A pentagon in the magnetic field B = 0.8

The vertices are (0, 0), (2, 0), (9, 5), (2, 7) and (1, 5). Bound the lowest eigenvalue λ₁ of the continuum (−i∇ − A)², with curl A = B and hard walls.

Bounds, including that on |A|, are rounded outwards (lower ones down, upper ones up). Percentages come from the printed bounds.

The flux is 0.8×33/2π = 4.20 quanta. Take A = B(0.1x − 0.6y + 2, 0.4x − 0.1y − 0.9).

corner | A/B | squared
(0, 0) | (2, −0.9) | 4.81
(2, 0) | (2.2, −0.1) | 4.85
(9, 5) | (−0.1, 2.2) | 4.85
(2, 7) | (−2, −0.8) | 4.64
(1, 5) | (−0.9, −1) | 1.81

So |A| ≤ 2.21B, and by the triangle inequality no √λₙ moves faster than 2.21 per unit of B. If the bound so carried for level n exceeds Ritz value n − 1, Lehmann–Goerisch restores tight lower bounds below n. Each step thus spends at least one level. At B = 0, where Lehmann–Goerisch starts the chain from Liu's bound on a higher level, 0.69534 ≤ λ₁ ≤ 0.69535. Each row carries one bound to the next field, checks it against the Ritz value below it, and encloses λ₁ there.

at the old B | new B | carried bound | Ritz | λ₁
λ₃₆ ≥ 16.49 | 0.005 | (√16.49 − 0.01105)² ≥ 16.40 | λ₃₅ ≤ 16.13 | 0.6953 to 0.6954
λ₂₉ ≥ 13.73 | 0.01 | (√13.73 − 0.01105)² ≥ 13.64 | λ₂₈ ≤ 13.01 | 0.6953 to 0.6954
λ₂₇ ≥ 12.59 | 0.015 | (√12.59 − 0.01105)² ≥ 12.51 | λ₂₆ ≤ 12.10 | 0.6954 to 0.6955
λ₂₅ ≥ 11.81 | 0.02 | (√11.81 − 0.01105)² ≥ 11.73 | λ₂₄ ≤ 11.49 | 0.6955 to 0.6956
λ₂₃ ≥ 11.00 | 0.03 | (√11.00 − 0.0221)² ≥ 10.85 | λ₂₂ ≤ 10.49 | 0.6957 to 0.6958
λ₂₁ ≥ 10.16 | 0.055 | (√10.16 − 0.05525)² ≥ 9.810 | λ₂₀ ≤ 9.583 | 0.6967 to 0.6968
λ₂₀ ≥ 9.493 | 0.06 | (√9.493 − 0.01105)² ≥ 9.425 | λ₁₉ ≤ 9.239 | 0.6969 to 0.6970
λ₁₉ ≥ 9.156 | 0.08 | (√9.156 − 0.0442)² ≥ 8.890 | λ₁₈ ≤ 8.767 | 0.6982 to 0.6983
λ₁₇ ≥ 8.538 | 0.12 | (√8.538 − 0.0884)² ≥ 8.029 | λ₁₆ ≤ 7.945 | 0.7018 to 0.7019
λ₁₆ ≥ 7.869 | 0.15 | (√7.869 − 0.0663)² ≥ 7.501 | λ₁₅ ≤ 7.406 | 0.7055 to 0.7056
λ₁₅ ≥ 7.364 | 0.165 | (√7.364 − 0.03315)² ≥ 7.185 | λ₁₄ ≤ 7.116 | 0.7076 to 0.7077
λ₁₄ ≥ 7.061 | 0.195 | (√7.061 − 0.0663)² ≥ 6.713 | λ₁₃ ≤ 6.625 | 0.7125 to 0.7126
λ₁₃ ≥ 6.597 | 0.235 | (√6.597 − 0.0884)² ≥ 6.150 | λ₁₂ ≤ 6.110 | 0.7202 to 0.7203
λ₁₂ ≥ 6.072 | 0.26 | (√6.072 − 0.05525)² ≥ 5.802 | λ₁₁ ≤ 5.742 | 0.7257 to 0.7258
λ₁₁ ≥ 5.719 | 0.29 | (√5.719 − 0.0663)² ≥ 5.406 | λ₁₀ ≤ 5.353 | 0.7331 to 0.7332
λ₁₀ ≥ 5.340 | 0.345 | (√5.340 − 0.12155)² ≥ 4.793 | λ₉ ≤ 4.737 | 0.7486 to 0.7487
λ₉ ≥ 4.721 | 0.39 | (√4.721 − 0.09945)² ≥ 4.298 | λ₈ ≤ 4.265 | 0.7632 to 0.7633
λ₈ ≥ 4.252 | 0.42 | (√4.252 − 0.0663)² ≥ 3.982 | λ₇ ≤ 3.965 | 0.7738 to 0.7739
λ₇ ≥ 3.956 | 0.48 | (√3.956 − 0.1326)² ≥ 3.446 | λ₆ ≤ 3.410 | 0.7973 to 0.7974
λ₆ ≥ 3.401 | 0.555 | (√3.401 − 0.16575)² ≥ 2.817 | λ₅ ≤ 2.805 | 0.8307 to 0.8308
λ₅ ≥ 2.797 | 0.59 | (√2.797 − 0.07735)² ≥ 2.544 | λ₄ ≤ 2.514 | 0.8477 to 0.8478
λ₄ ≥ 2.509 | 0.69 | (√2.509 − 0.221)² ≥ 1.857 | λ₃ ≤ 1.846 | 0.9013 to 0.9014
λ₃ ≥ 1.840 | 0.78 | (√1.840 − 0.1989)² ≥ 1.339 | λ₂ ≤ 1.327 | 0.9552 to 0.9553
λ₂ ≥ 1.325 | 0.8 | (√1.325 − 0.0442)² ≥ 1.225 | λ₁ ≤ 0.9680 | 0.967959 to 0.967975

After 24 steps with 566 quintic functions (7.8 s), 0.967959 ≤ λ₁ ≤ 0.967975, a width of 0.0059% of the magnetic shift, which is about 0.967975 − 0.69534 = 0.272635. The Landau bound λ₁ ≥ B reaches 83% of λ₁, and the diamagnetic bound, which is the field-free 0.69534, reaches 72%. Uncertified, the field-free state has the position covariance C ≈ [1.11, 0.275; 0.275, 0.993], so its shift B² det C/tr C ≈ 0.312 in the best linear gauge is 1.14 times the true one.